Si–H stretches of propargylsilane with 2 quanta

In propargylsilane (SMILES C#CC[SiH3]), take 3 Si–H bonds that share their Si atom, namely those of the SiH₃ group, and no other motion. With Δrᵢ a bond's extension and Morse parameters a = 1.46 Å⁻¹, let xᵢ = aᵢΔrᵢ ∈ ℝ, pᵢ = −i∂/∂xᵢ and yᵢ = 1 − exp(−xᵢ). Masses, angles and B3LYP/def2-SVP force constants, rounded, give in cm⁻¹

H = 36.9(p₁² + p₂² + p₃²) − 0.86p₁p₂ − 0.85(p₁p₃ + p₂p₃) + 34100(y₁² + y₂²) + 33500y₃² + 610(y₁y₂ + y₁y₃ + y₂y₃).

With eigenvalues E₀ ≤ E₁ ≤ … counted by multiplicity, enclose the cluster E₄ to E₉, in which the bonds share 2 quanta. All claims are about this model, not about experiment.

Bounds, including derived ones and the highest Ritz value, are rounded outwards (lower ones down, upper ones up), and the fraction paid for each cross term is rounded up. Percentages come from the printed numbers.

Uncoupled, the Morse levels are 2243.471(v + ½) − 36.9(v + ½)² for bonds 1, 2 and 2223.646(v + ½) − 36.9(v + ½)² for bond 3. In products of those states the cluster's diagonal energies are 7595.0 for |200⟩, |020⟩; 7669.4 for |110⟩; 7649.6 for |101⟩, |011⟩; 7555.3 for |002⟩. Moving one quantum gives elements such as ⟨200|H|110⟩ = −4.0, ⟨200|H|101⟩ = −3.6, ⟨110|H|101⟩ = −2.6 and ⟨101|H|011⟩ = −2.9; for harmonic bonds 1 and 2 with a single quantum it would be −0.43·30.40 + 305/30.40 = −3.0, where 30.40 is √(34100/36.9). The eigenvalues of this block are the usual local-mode estimate, and are not bounds.

To count levels, pay for each cross term out of its two squares (2|ab| ≤ a² + b²). That leaves 0.976 of the pᵢ² terms and (0.981, 0.981, 0.98) of the yᵢ² terms, so H is at least a sum of Morse oscillators with levels 2195.229(v + ½) − 36.0144(v + ½)² for bonds 1, 2 and 2174.721(v + ½) − 36.0144(v + ½)² for bond 3. It gives E₄ ≥ 7388.9, which is 165 too low. But it has just 10 states with at most 2 quanta, and the lowest of the others, |003⟩, proves E₁₀ ≥ 9347.5.

That is 1677 above the highest Ritz value in those 10 products, 7670.47, so Temple's inequality, with that Ritz vector's variance, gives E₉ ≥ 7668.33. For the other levels it would divide by spacings inside the cluster. Lehmann's method needs only the outer gap: if (H − λ)(H − 9347.5) is negative on a j-dimensional space, then E_(10−j) > λ. The table gives the distance between Lehmann's and Ritz's bounds before rounding (but with their floating-point margins), for three levels and for the widest in the cluster, which is also given relative to the cluster's spread of 115.

quanta in the basis | functions | E₀ | E₄ | E₉ | widest | widest/spread | time
≤ 2 | 10 | 0.017 | 2.0 | 2.1 | 3.0 | 2.6% | 40 ms
≤ 4 | 35 | 8.3×10⁻⁵ | 0.20 | 0.19 | 0.26 | 0.23% | 60 ms
≤ 6 | 84 | 8.5×10⁻⁷ | 0.0018 | 0.0017 | 0.0019 | 0.0017% | 100 ms
≤ 8 | 165 | 8.6×10⁻⁸ | 3.0×10⁻⁵ | 2.4×10⁻⁵ | 3.0×10⁻⁵ | 2.6×10⁻⁵% | 400 ms

The best enclosures are 3327.76020 ≤ E₀ ≤ 3327.76021 and the following. The last column is the Ritz state's weight on products with all quanta in one bond, uncertified.

level | enclosure | block's eigenvalue | which is | weight
E₄ | [7554.18577, 7554.18581] | 7555.046 | too high | 1.00
E₅ | [7593.27879, 7593.27883] | 7594.180 | too high | 0.99
E₆ | [7593.99463, 7593.99467] | 7594.848 | too high | 1.00
E₇ | [7645.86980, 7645.86984] | 7646.802 | too high | 0.01
E₈ | [7652.04568, 7652.04572] | 7652.747 | too high | 0.004
E₉ | [7669.61815, 7669.61818] | 7670.382 | too high | 0.005

The same calculation encloses the lower clusters. The lowest 3 levels of a cluster span [23.688, 23.689] with 1 quantum and [39.808, 39.809] with 2. So for these Si–H bonds the span provably grows from 1 to 2 quanta.

Gaps and ratios use the printed bounds unless stated. Intermediate decimals and uncertified values are each rounded from full precision.